Intensity-dependent Rabi model with a Stark term: which of two sectors lies lower

A doublet (σz = ±1, σ₊ = σ₋† = |↑⟩⟨↓|) couples to an untruncated oscillator a. In units of a's quantum,
H = a†a + σz + 0.25σz a†a + 0.2(a√(a†a) + √(a†a)a†)(σ₊ + σ₋).
E₁ is the lowest energy among the states that H connects to |0,↓⟩ (no quanta), and E₂ the same for |0,↑⟩. Enclose E₂ − E₁.

Bounds are rounded outwards (lower ones down, upper ones up), and pivots are rounded down. Gaps come from the printed numbers.

First sector. a√(a†a)σ₊ annihilates |0,↓⟩, and √(a†a)a†σ₊ and √(a†a)a†σ₋ alternately generate |0,↓⟩, |1,↑⟩, |2,↓⟩, |3,↑⟩, |4,↓⟩, …. In this chain d(n) = ⟨n|H|n⟩ and β(n) = ⟨n−1|H|n⟩², counting sites from 0.
|2j,↓⟩: d(2j) = 2j − 1 − 0.25(2j) = 1.5j − 1, β(2j) = 0.04(2j)².
|2j+1,↑⟩: d(2j+1) = (2j+1) + 1 + 0.25(2j+1) = 2.5j + 2.25, β(2j+1) = 0.04(2j+1)².
Thus d = −1, 2.25, 0.5, 4.75, 2, 7.25, 3.5, 9.75, … and β = 0, 0.04, 0.16, 0.36, 0.64, 1, 1.44, 1.96, ….

Second sector. a√(a†a)σ₋ annihilates |0,↑⟩, and √(a†a)a†σ₋ and √(a†a)a†σ₊ alternately generate |0,↑⟩, |1,↓⟩, |2,↑⟩, |3,↓⟩, |4,↑⟩, ….
|2j,↑⟩: d(2j) = 2j + 1 + 0.25(2j) = 2.5j + 1, β(2j) = 0.04(2j)².
|2j+1,↓⟩: d(2j+1) = (2j+1) − 1 − 0.25(2j+1) = 1.5j − 0.25, β(2j+1) = 0.04(2j+1)².
Thus d = 1, −0.25, 3.5, 1.25, 6, 2.75, 8.5, 4.25, … and β = 0, 0.04, 0.16, 0.36, 0.64, 1, 1.44, 1.96, ….

In the first sector, ψ = (20, −1) has Σψ² = 401 and Σdψ² = −400 + 2.25 = −397.75, and the links subtract 2(20√0.04) ≥ 8, so ⟨H⟩ ≤ (−397.75 − 8)/401 ≤ −1.011. For any weight q > 0, a link can lower the energy by at most qψ(n)² + (β/q)ψ(n−1)², by a completed square. So H ≥ diag R, with R(n) = d(n) − q(n) − β(n+1)/q(n+1) and q(0) = 0. In the second sector, q(2j) = 2j and q(2j+1) = 0.4(2j+1) give
R(2j) = 2.5j + 1 − 2j − 0.1(2j+1) = 0.3j + 0.9,
R(2j+1) = 1.5j − 0.25 − 0.4(2j+1) − 0.04(2j+2) = 0.62j − 0.73.
Beyond site 3, R(n) ≥ R(5) = 0.51 ≥ x = −0.326, so there the pivots of H − x, eliminated inwards by p(n) = d(n) − x − β(n+1)/p(n+1), are at least q(n). From q(4) = 4, rounding down:
p(3): 1.576 − 0.64/4 → 1.416
p(2): 3.826 − 0.36/1.416 → 3.571
p(1): 0.076 − 0.16/3.571 → 0.031
p(0): 1.326 − 0.04/0.031 → 0.035
All are positive, so E₂ ≥ −0.326 > −1.011 ≥ E₁.

Conversely, for E₂, ψ = (3, −20, 2, −1) has Σψ² = 414 and Σdψ² = 9 − 100 + 14 + 1.25 = −75.75, and the links subtract 2(60√0.04 + 40√0.16 + 2√0.36) ≥ 58.4, so ⟨H⟩ ≤ (−75.75 − 58.4)/414 ≤ −0.324. For E₁, q(2j) = 0.64(2j) and q(2j+1) = 0.64(2j+1) give
R(2j) = 1.5j − 1 − 0.64(2j) − 0.0625(2j+1) = 0.095j − 1.0625,
R(2j+1) = 2.5j + 2.25 − 0.64(2j+1) − 0.0625(2j+2) = 1.095j + 1.485.
Beyond site 3, R(n) ≥ R(4) = −0.8725 ≥ x = −1.014, and from q(4) = 2.56:
p(3): 5.764 − 0.64/2.56 → 5.514
p(2): 1.514 − 0.36/5.514 → 1.448
p(1): 3.264 − 0.16/1.448 → 3.153
p(0): 0.014 − 0.04/3.153 → 0.001
Hence 0.685 ≤ E₂ − E₁ ≤ −0.324 + 1.014 = 0.69.

With more digits, and the two gaps' sum relative to the splitting of about 0.688:
last site kept | E₁ | E₂ | both gaps/splitting | decided | time
1 | [−1.01275, −1.01226] | [−0.360, −0.281] | 0.12 | yes | 6 ms
2 | [−1.012731, −1.012670] | [−0.3256, −0.3221] | 0.0052 | yes | 5 ms
3 | [−1.01268977, −1.01268890] | [−0.32500, −0.32468] | 4.7e-4 | yes | 7 ms
4 | [−1.012689723, −1.012689633] | [−0.324895, −0.324876] | 2.8e-5 | yes | 7 ms
So 0.687794 ≤ E₂ − E₁ ≤ 0.687814 from the last row, against 0.75 without the coupling. The last row's upper states have ⟨a†a⟩ ≈ 0.00463 and ⟨σz⟩ ≈ −0.992, against ⟨a†a⟩ ≈ 0.994 and ⟨σz⟩ ≈ −0.932 (uncertified).

With the couplings scaled by λ:
λ | E₂ − E₁
0.25 | [0.746, 0.747]
0.5 | [0.734, 0.735]
0.75 | [0.715, 0.716]
1 | [0.687, 0.688]
1.25 | [0.652, 0.653]
1.5 | [0.608, 0.609]
2 | [0.489, 0.490]